Certifying the spin gap of p-xylylene in the Pariser–Parr–Pople model

The molecule is C₈H₈, with the SMILES C=C1C=CC(=C)C=C1. Its eight carbons, numbered in that order, have one π orbital each, and the eight bonds are 1–2–3–4–5–6, 7–8, 2–8 and 5–7. The Hamiltonian is H = −Σ tᵢⱼhᵢⱼ + U Σ nᵢ↑nᵢ↓ + Σ Vᵢⱼ(nᵢ − 1)(nⱼ − 1), where hᵢⱼ = Σσ (c†ᵢσ cⱼσ + h.c.) hops along a bond. The hopping tᵢⱼ is 2.2 eV on 2–3, 2–8, 4–5 and 5–7, and 2.6 eV on the other bonds, with U = 11.26 eV. The geometry is idealized as flat, with bonds of 1.4 Å, regular rings and radial bonds from the rings. The last sum has each pair of atoms once. At r Å apart, Vᵢⱼ is Ohno's form U/√(1 + (Ur/14.4)²) rounded to 0.01 eV, which at the shortest distances gives 7.59 eV at 1.40 Å, 5.25 eV at 2.425 Å and 4.68 eV at 2.80 Å.

For eight π electrons in this finite lattice model, E(S) is the lowest energy with total spin S. Which spin lies lowest, and by how much?

Bounds are rounded outwards (lower ones down, upper ones up). Gaps and percentages come from the rounded numbers.

The Hückel levels are ±5.135, ±3.510, ±2.600 and ±0.975 eV, so eight free electrons close a shell below a gap of 1.950 eV. Atom by atom, the frontier orbitals are (0.55, 0.21, −0.28, −0.28, 0.21, 0.55, −0.28, −0.28) at −0.975 eV and (0.55, −0.21, −0.28, 0.28, 0.21, −0.55, 0.28, −0.28) at 0.975 eV. Atoms 1, 3, 5 and 8 form one sublattice, against four in the other, so Ovchinnikov's rule suggests S = 0. The table has the first four of the five possible spins.

S | multiplets | free electrons | E(S) ≤ (numerical eigenvector)
0 | 1,764 | −24.44 | −17.567
1 | 2,352 | −22.49 | −16.093
2 | 720 | −17.29 | −12.261
3 | 63 | −10.27 | −6.788

The trial states suggest Δ = E(1) − E(0) ≈ 1.474 eV, but a positive lower bound on Δ needs a lower bound on E(1) above −17.567 eV. We minimize ⟨H⟩ over moments for which ⟨A†B⟩ is a positive semidefinite matrix, and verify the dual solution in interval arithmetic. The sector enters as ⟨A†Z⟩ = 0 for Z = Σnᵢ − 8 and the total Sᶻ − S and S⁺, which annihilate a multiplet's top state. Moments are averaged over particle–hole conjugation and the four permutations of the atoms that preserve H. Rung 0 draws A and B from 1, cᵢσ, nᵢ, nᵢ↑nᵢ↓, cᵢ↑cᵢ↓ and the spins Sᵢ, and each later rung adds a family, all together with adjoints, spin-rotated images and i ↔ j.

rung | added | moments | seconds | E(0) ≥ | E(1) ≥ | Δ ≥ | Δ ≤
0 | – | 54 and 89 | 0.1 | −24.441 | −22.491 | −4.924 | 8.348
1 | nᵢ↓cᵢ↑ on the 8 atoms | 68 and 117 | 0.1 | −20.278 | −19.013 | −1.446 | 4.185
2 | c†c and cc on all 28 pairs (the D, Q and G conditions) | 235 and 538 | 1.2 | −17.751 | −16.263 | 1.304 | 1.658
3 | Sᶻᵢcⱼ↑ + S⁻ᵢcⱼ↓ on the 8 bonds | 266 and 595 | 1.4 | −17.746 | −16.261 | 1.306 | 1.653
4 | nᵢcⱼ↑ on the 8 bonds | 316 and 695 | 1.8 | −17.714 | −16.254 | 1.313 | 1.621
5 | c†ⱼ↓cᵢ↑cᵢ↓ on the 8 bonds | 385 and 833 | 2.5 | −17.704 | −16.248 | 1.319 | 1.611
6 | Sᶻᵢcₖ↑ + S⁻ᵢcₖ↓ on the 10 pairs i, k two bonds apart | 495 and 1070 | 3.8 | −17.688 | −16.237 | 1.330 | 1.595
7 | the spin-½ parts of c†cc, one factor per atom, on the 10 connected triples | 916 and 1975 | 28 | −17.640 | −16.185 | 1.382 | 1.547

Rung 2 is the first to prove Δ > 0, and the last bracket is 11% as wide as the expected gap. For the other spins, rung 1 without the condition on S⁺ gives E(S) ≥ −14.709 eV for all S ≥ 2. So the ground state is a singlet, as the sublattice count suggested, and these bounds put every other spin at least 1.382 eV higher. Here the sectors are small enough for verified Cholesky factorizations of H − E. With the numerical eigenvectors they give −17.5674 ≤ E(0) ≤ −17.5673 eV and −16.0932 ≤ E(1) ≤ −16.0931 eV, so 1.4741 ≤ Δ ≤ 1.4743 eV. The differences of each rung's two lower bounds, 1.265, 1.488, 1.485, 1.460, 1.456, 1.451 and 1.455 eV from rung 1 on, are only estimates. At rung 7, a rotation-invariant mixture with only ⟨S²⟩ ≥ 2 has 916 moments and gives E(1) ≥ −16.507 eV, a loss of 0.322 eV. Keeping Sᶻ = 1 but dropping the condition on S⁺ gives −16.186 eV, a loss of 0.001 eV.

Some uncertified moments at rung 7, beside the symmetry-averaged trial states', are:

moment | S = 0, optimum | S = 0, trial | S = 1, optimum | S = 1, trial
⟨Sᶻ₁⟩ | 0.000 | 0.000 | 0.352 | 0.358
⟨Sᶻ₂⟩ | 0.000 | 0.000 | 0.004 | 0.002
⟨Sᶻ₃⟩ | 0.000 | 0.000 | 0.072 | 0.070
⟨h₁₂⟩ | 1.583 | 1.603 | 1.013 | 1.004
⟨h₂₃⟩ | 0.710 | 0.694 | 1.037 | 1.046
⟨h₃₄⟩ | 1.653 | 1.668 | 1.315 | 1.325
electrons per orbital at −2.600 | 1.941 | 1.945 | 1.905 | 1.918
electrons per orbital at −0.975 | 1.802 | 1.812 | 1.052 | 1.043
electrons per orbital at 0.975 | 0.198 | 0.188 | 0.948 | 0.957
electrons per orbital at 2.600 | 0.059 | 0.055 | 0.095 | 0.082